Is the CCSD density matrix that of any state? Singlet thioformaldehyde (H₂CS) with C–S at 2.7 Å, (10e, 9o)

The model geometry, chosen for the singlet, is planar C2v, with these bond lengths in Å: C–S 1.61; each C–H 1.10. Angle: H1–C–H2 115°. From there C–S is set to 2.7 Å, the pieces moving rigidly. H is the Coulomb Hamiltonian of 10 electrons in the 9 natural orbitals of a ¹A₁ CASSCF/def2-SVP solution, with 7 inner orbitals (5 a₁, 1 b₁, 1 b₂) kept full. This finite model is defined by its integrals in double precision, and its lower bounds say nothing about the continuum.

Orbitals (C2v labels; main atomic weights):
1 (b₂): S 3p
2 (a₁): σ(C–H); C 2s 48%, H 1s 43%
3 (b₂): σ(C–H); C 2p 55%, H 1s 44%
4 (a₁): σ(C–S); S 3p 52%, C 2p 36%
5 (b₁): π(C–S); S 3p 55%, C 2p 45%
6 (b₁): π*(C–S); C 2p 55%, S 3p 45%
7 (a₁): σ*(C–S); S 3p 48%, C 2p 37%
8 (b₂): σ*(C–H); H 1s 55%, C 2p 42%
9 (a₁): σ*(C–H); H 1s 53%, C 2s 27%

The determinant Φ with occupations |222220000⟩ lies at −436.0602 hartree. E is H's lowest singlet eigenvalue, in millihartree (mEh) from there, and −E will be called the correlation energy. Which positivity conditions do the CCSD moments break, and does that take the CCSD energy below E?

Energy bounds are rounded outwards (lower ones down, upper ones up), and the Hartree–Fock, MP2, CCSD and CCSD(T) energies towards E. The bounds' gaps, and the percentages that follow, come from the printed numbers.

⟨H⟩ is linear in the one- and two-electron density matrices (the moments), so its minimum under conditions that every state obeys is a lower bound, here certified in interval arithmetic. The minimizing moments are called the optimum. With annihilators a, occupations n = a†a and their total N, ⟨B†B⟩ ≥ 0 for any linear combination B of monomials aa (D), a†a† (Q) or a†a (G). For aaa (T1) or a†aa (T2), the three-electron terms cancel in ⟨B†B + BB†⟩ ≥ 0. The moments are spin-invariant, and obey the sum rules ⟨X(N − 10)⟩ = ⟨XS_z⟩ = 0 for X = 1 or a†a.

Full CI (1,408 ¹A₁ functions) gives a state Ψ with the leading weights |222220000⟩ 0.523, |222202000⟩ 0.234, |222111100⟩ 0.099, |222020200⟩ 0.064, |222002200⟩ 0.050, |211220011⟩ 0.0034. Another singlet lies only about 6.9 mEh higher, so an optimum may resemble a mixture of states more than Ψ. Ψ proves E ≤ −254.319 and is numerically exact, so a lower bound's gap to that is its own slack. MP2, CCSD (iterated from the CISD amplitudes) and CCSD(T) are floating-point values for the same H, on the restricted Hartree–Fock solution that Φ relaxes to. Its HOMO–LUMO gap is 0.36 hartree. In mEh from Φ, it lies at −97.939, MP2 at −140.809, CCSD at −237.619 and CCSD(T) at −292.044. Counted from Hartree–Fock, as is usual, the correlation energy would be only 156.38 mEh, and the shares of −E below would be 1.6 times as large.

The CCSD moments are symmetrized matrix elements between its left (Λ) and right states. They obey the sum rules and give its energy, but since the two states differ, squares need not be positive. Like the optima, they are uncertified. In this selection, n with no arrow counts both spins, and S is an orbital's spin.
rounded mean of | Ψ | CCSD | DQG+T1+T2 | DQG
n₁ | 1.999 | 2.000 | 1.990 | 1.919
n₂ | 1.980 | 1.984 | 1.979 | 1.969
n₃ | 1.974 | 1.976 | 1.973 | 1.965
n₄ | 1.659 | 1.759 | 1.659 | 1.694
n₅ | 1.310 | 1.845 | 1.344 | 1.382
n₆ | 0.690 | 0.136 | 0.662 | 0.665
n₇ | 0.344 | 0.261 | 0.347 | 0.345
n₈ | 0.023 | 0.020 | 0.023 | 0.030
n₉ | 0.022 | 0.019 | 0.023 | 0.031
a†₆↑a†₆↓a₅↓a₅↑ | −0.415 | −0.259 | −0.402 | −0.386
a†₇↑a†₇↓a₄↓a₄↑ | −0.298 | −0.201 | −0.296 | −0.312
a†₈↑a†₈↓a₃↓a₃↑ | −0.067 | −0.067 | −0.068 | −0.072
S₄·S₅ | −0.068 | −0.171 | −0.071 | −0.051
S₆·S₇ | −0.068 | −0.171 | −0.071 | −0.044

An eigenvalue is the least value of a condition's mean square over B with coefficients of norm 1. For the CCSD moments:
condition | eigenvalue | its operator B
D | −0.12 | 0.87 a₆↓a₆↑ + 0.29 a₆↓a₅↑ − 0.29 a₆↑a₅↓ − 0.17 a₇↓a₇↑ + 0.12 a₅↓a₅↑ + …
Q | −0.13 | 0.87 a†₅↑a†₅↓ − 0.28 a†₅↑a†₆↓ + 0.28 a†₅↓a†₆↑ − 0.14 a†₄↑a†₇↓ + 0.14 a†₄↓a†₇↑ + …
G | −0.25 | 0.49 a†₅↑a₆↑ + 0.49 a†₅↓a₆↓ − 0.37 a†₄↑a₇↑ − 0.37 a†₄↓a₇↓ + 0.25 n₆↑ + …
T1 | −0.21 | 0.55 a₆↓a₆↑a₄↑ + 0.48 a₆↓a₅↑a₄↑ − 0.46 a₇↑a₅↓a₅↑ − 0.28 a₆↑a₅↓a₄↑ + 0.23 a₇↑a₆↑a₅↓ + …
T2 | −0.38 | 0.43 a†₅↓a₆↓a₄↑ + 0.32 n₆↓a₇↑ − 0.29 n₅↓a₇↑ − 0.28 a†₆↓a₇↑a₅↓ + 0.28 a†₅↑a₆↑a₄↑ + …

CCSD violates D, for example on orbitals 4 [σ(C–S)], 5 [π(C–S)], 6 [π*(C–S)] and 7 [σ*(C–S)]. Take B₁ = a₇↑a₅↓ and B₂ = a₆↓a₄↑.
rounded mean of | Ψ | CCSD
B₁†B₁ = n₅↓n₇↑ | 0.102 | 0.032
B₂†B₂ = n₄↑n₆↓ | 0.276 | −0.021
B₁†B₂ = a†₅↓a†₇↑a₆↓a₄↑ | 0.038 | −0.089
The last column's −0.021 for B₂ is already impossible, and the cross term makes it worse. For B = B₁ + B₂, ⟨B†B⟩ = 0.032 − 0.021 − 2×0.089 = −0.167, against 0.454 in Ψ.

CCSD violates Q, for example on orbitals 4 [σ(C–S)], 5 [π(C–S)], 6 [π*(C–S)] and 7 [σ*(C–S)]. Take B₁ = a†₄↑a†₆↓ and B₂ = a†₅↓a†₇↑.
rounded mean of | Ψ | CCSD
B₁†B₁ = (1−n₄↑)(1−n₆↓) = 1 − n₄↑ − n₆↓ + n₄↑n₆↓ | 0.101 | 0.032
B₂†B₂ = (1−n₅↓)(1−n₇↑) = 1 − n₅↓ − n₇↑ + n₅↓n₇↑ | 0.275 | −0.021
B₁†B₂ = a₆↓a₄↑a†₅↓a†₇↑ = a†₅↓a†₇↑a₆↓a₄↑ | 0.038 | −0.089
The last column's −0.021 for B₂ is already impossible, and the cross term makes it worse. For B = B₁ + B₂, ⟨B†B⟩ = 0.032 − 0.021 − 2×0.089 = −0.167, against 0.452 in Ψ.

CCSD violates G, for example on orbitals 4 [σ(C–S)], 5 [π(C–S)], 6 [π*(C–S)] and 7 [σ*(C–S)]. Take B₁ = a†₄↑a₇↑ and B₂ = a†₅↑a₆↑.
rounded mean of | Ψ | CCSD
B₁†B₁ = (1−n₄↑)n₇↑ = n₇↑ − n₄↑n₇↑ | 0.138 | 0.079
B₂†B₂ = (1−n₅↑)n₆↑ = n₆↑ − n₅↑n₆↑ | 0.312 | 0.027
B₁†B₂ = a†₇↑a₄↑a†₅↑a₆↑ = −a†₅↑a†₇↑a₆↑a₄↑ | 0.095 | 0.134
In the last column the cross term's size exceeds the Cauchy–Schwarz limit √(0.079×0.027) = 0.046. For B = B₁ − B₂, ⟨B†B⟩ = 0.079 + 0.027 − 2×0.134 = −0.162, against 0.260 in Ψ.

CCSD violates T1, for example on orbitals 4 [σ(C–S)], 5 [π(C–S)], 6 [π*(C–S)] and 7 [σ*(C–S)]. Take B₁ = a₆↓a₆↑a₄↑ and B₂ = a₇↑a₆↑a₅↓ (braces are anticommutators).
rounded mean of | Ψ | CCSD
{B₁†, B₁} = n₄↑n₆↑n₆↓ + (1−n₄↑)(1−n₆↑)(1−n₆↓) = 1 − n₄↑ − n₆↑ − n₆↓ + n₄↑n₆↑ + n₄↑n₆↓ + n₆↑n₆↓ | 0.306 | −0.019
{B₂†, B₂} = n₅↓n₆↑n₇↑ + (1−n₅↓)(1−n₆↑)(1−n₇↑) | 0.007 | −0.032
{B₁†, B₂} = [n₆↑ + (1−n₆↑)]a†₄↑a†₆↓a₇↑a₅↓ = a†₄↑a†₆↓a₇↑a₅↓ | 0.038 | −0.089
The last column's −0.032 for B₂ is already impossible, and the cross term makes it worse. For B = B₁ + B₂, ⟨B†B + BB†⟩ = −0.019 − 0.032 − 2×0.089 = −0.229, against 0.389 in Ψ.

CCSD violates T2, for example on orbitals 4 [σ(C–S)], 5 [π(C–S)], 6 [π*(C–S)] and 7 [σ*(C–S)]. Take B₁ = a†₆↓a₇↑a₅↑ and B₂ = a†₅↓a₅↑a₄↑.
rounded mean of | Ψ | CCSD
{B₁†, B₁} = n₅↑(1−n₆↓)n₇↑ + (1−n₅↑)n₆↓(1−n₇↑) = n₆↓ − n₅↑n₆↓ + n₅↑n₇↑ − n₆↓n₇↑ | 0.308 | −0.018
{B₂†, B₂} = n₄↑n₅↑(1−n₅↓) + (1−n₄↑)(1−n₅↑)n₅↓ | 0.008 | −0.032
{B₁†, B₂} = −[n₅↑ + (1−n₅↑)]a†₅↓a†₇↑a₆↓a₄↑ = −a†₅↓a†₇↑a₆↓a₄↑ | −0.038 | 0.089
The last column's −0.032 for B₂ is already impossible, and the cross term makes it worse. For B = B₁ − B₂, ⟨B†B + BB†⟩ = −0.018 − 0.032 − 2×0.089 = −0.228, against 0.392 in Ψ.

The lower bounds L are:
conditions | L | gap over −E | seconds
DQ | −1388.087 | 446% | 0.3
DQG | −277.737 | 9.2% | 0.4
DQG+T1 | −263.278 | 3.5% | 0.9
DQG+T1+T2 | −256.141 | 0.72% | 6.5
Each comes with an identity ⟨H⟩ − L = a sum of squares, which holds for any moments that obey the sum rules. Split by condition, the certificates found give, in mEh:
certificate | moments | D | Q | G | T1 | T2 | rounding | ⟨H⟩ − L
DQ | Ψ | 161.081 | 972.686 | – | – | – | 0.001 | 1133.768
DQ | CCSD | 147.882 | 1002.586 | – | – | – | 0.000 | 1150.468
DQG | Ψ | 3.103 | 5.004 | 15.310 | – | – | 0.001 | 23.418
DQG | CCSD | 4.692 | 7.203 | 28.224 | – | – | −0.001 | 40.118
DQG+T1 | Ψ | 0.287 | 0.747 | 3.014 | 4.910 | – | 0.001 | 8.959
DQG+T1 | CCSD | 0.027 | 1.140 | 10.664 | 13.829 | – | −0.001 | 25.659
DQG+T1+T2 | Ψ | 0.021 | 0.133 | 0.476 | 0.059 | 1.131 | 0.002 | 1.822
DQG+T1+T2 | CCSD | 0.258 | 1.390 | 6.094 | 1.201 | 9.578 | 0.001 | 18.522

CCSD is at least 16.700 mEh above E (about 6.6% of −E), although no state has its moments. DQG already shows that CCSD(T) is below E, and DQG+T1+T2 puts it at least 35.903 mEh below (about 14% of −E). MP2 is at least 113.510 mEh above E (about 45% of −E).